Positive kernels for the spin-1 chain with Ising couplings (1/r)(1/2)^(r − 1), short-range XX bonds and short-range Ising bonds

Each site n ∈ ℤ has a spin Sₙ of length 1 (ħ = 1), and

H = Σₙ Σᵣ J(r) SᶻₙSᶻₙ₊ᵣ + Σₙ [SˣₙSˣₙ₊₁ + SʸₙSʸₙ₊₁ − 1.5 SᶻₙSᶻₙ₊₁],

with J(r) = (1/r)(1/2)^(r − 1) for every r ≥ 1. Bound the ground-state energy per site, e, with no cut-off on the range.

Bounds are rounded outwards (lower ones down, upper ones up), and each term of a lower bound is rounded down. Gaps and percentages come from the printed numbers.

For a block of ℓ adjacent spins with total spin T, let Q(ℓ) = (Tᶻ)² ≥ 0. Summed over positions, it holds each pair at distance r < ℓ with weight 2(ℓ − r), and each (Sᶻₙ)² with weight ℓ. Since J = 1, 1/4, 1/12, 1/32, 1/80, 1/192, … is convex, the numbers a(ℓ) = [J(ℓ − 1) − 2J(ℓ) + J(ℓ + 1)]/2 are positive: a(4) = 1/60, a(5) = 11/1920, a(6) ≈ 0.00216, a(7) ≈ 0.000860, …. Per site, the sum of a(ℓ)Q(ℓ) over ℓ ≥ 4 is ½G(0) (Sᶻₙ)² + Σᵣ G(r) SᶻₙSᶻₙ₊ᵣ, where G equals J for r ≥ 3 and continues inwards along a straight line, G(2) = 13/96, G(1) = 3/16 and G(0) = 23/96. G is called a positive kernel because this operator is nonnegative.

Taking that operator out of H leaves J − G = 13/16 at r = 1 and 11/96 at r = 2, the short-range terms, and the self-energy −(23/192) (Sᶻₙ)². This is the sum of the translates of

K = −(11/32) (Sᶻ₁Sᶻ₂ + Sᶻ₂Sᶻ₃) + (11/96) Sᶻ₁Sᶻ₃ + (1/2) (Sˣ₁Sˣ₂ + Sʸ₁Sʸ₂ + Sˣ₂Sˣ₃ + Sʸ₂Sʸ₃) − (23/576) [(Sᶻ₁)² + (Sᶻ₂)² + (Sᶻ₃)²],

and so at least K's lowest level per site. The sectors of K begin at −1.1409 for total Sᶻ = 0 (7 states), −1.090 for ±1 (6), −0.938 for ±2 (3) and −133/192 ≈ −0.693 for ±3 (1). So e ≥ −1.1409.

A matrix-product state of bond dimension 24, with blocks of over 49 spins bounded piecewise by Cauchy–Schwarz, gives e ≤ −1.058. It has ⟨Q(4)⟩ = 0.89, ⟨Q(5)⟩ = 0.93, ⟨Q(6)⟩ = 0.97, ⟨Q(7)⟩ = 1.01 and ⟨Q(12)⟩ = 1.14. Its Σ a(ℓ)⟨Q(ℓ)⟩ over 4 ≤ ℓ ≤ 49 is 0.024, which is 29% of the gap from −1.058 down to −1.1409.

Using only blocks with ℓ ≥ 6 gives G(0), …, G(4) ≈ 0.0490, 0.0417, 0.0344, 0.0271, 0.01979, so J − G ≈ 0.9583, 0.2156, 0.0562, 0.0115. Sharing each remaining term unevenly among its copies on five spins gives

K = −0.12 Sᶻ₁Sᶻ₂ − 0.12 Sᶻ₂Sᶻ₃ − 0.1517 Sᶻ₃Sᶻ₄ − 0.15 Sᶻ₄Sᶻ₅ + 0.08 Sᶻ₁Sᶻ₃ + 0.0556 Sᶻ₂Sᶻ₄ + 0.08 Sᶻ₃Sᶻ₅ + 0.03 Sᶻ₁Sᶻ₄ + 0.0262 Sᶻ₂Sᶻ₅ + 0.0115 Sᶻ₁Sᶻ₅ + 0.17 (Sˣ₁Sˣ₂ + Sʸ₁Sʸ₂) + 0.28 (Sˣ₂Sˣ₃ + Sʸ₂Sʸ₃) + 0.33 (Sˣ₃Sˣ₄ + Sʸ₃Sʸ₄) + 0.22 (Sˣ₄Sˣ₅ + Sʸ₄Sʸ₅) − 0.02 (Sᶻ₁)² − 0.01 (Sᶻ₂)² + 0.0455 (Sᶻ₃)² − 0.02 (Sᶻ₄)² − 0.02 (Sᶻ₅)².

The lowest sectors of K begin at −1.0967 for total Sᶻ = 0, −1.074 for ±1, −1.001 for ±2 and −0.862 for ±3. So e ≥ −1.0967 − 0.0002 (rounding of the couplings) = −1.0969.

Below, couplings that fit in a cluster are bounded by minimizing over density matrices with equal left and right marginals. The longer ones are each set to their least value, −J(r), or absorbed in a kernel that equals J at those distances. It is the straight line, or an optimized one that may hold any squares of weighted sums of 25 adjacent spins. A gap is the distance to −1.058 as a fraction of |e| ≈ 1.058.

spins | ΣJ beyond the cluster | bond by bond | gap | straight line | gap | optimized | gap | its time
3 | 0.14 | −1.295 | 22% | −1.1403 | 7.8% | −1.130 | 6.8% | 0.1 s
4 | 0.053 | −1.177 | 11% | −1.117 | 5.6% | −1.113 | 5.2% | 0.2 s
5 | 0.022 | −1.122 | 6.0% | −1.0967 | 3.7% | −1.095 | 3.5% | 0.6 s

Altogether −1.095 ≤ e ≤ −1.058. The lower bound comes from the table's optimized entry for five spins, by a separate certificate that is not printed. On five spins the optimized kernel leaves a gap of 0.037, 1.7 times smaller than the 0.064 from bounding far bonds one by one. The kernels there, and the uncertified means of SᶻₙSᶻₙ₊ᵣ, are:

r | J | straight-line G | optimized G | mean with the optimized G | in the trial state
0 | – | 0.049 | 0.082 | – | –
1 | 1.0 | 0.042 | 0.075 | −0.127 | −0.110
2 | 0.25 | 0.034 | 0.061 | −0.106 | −0.071
3 | 0.083 | 0.027 | 0.043 | −0.106 | −0.027
4 | 0.031 | 0.020 | 0.026 | −0.127 | −0.007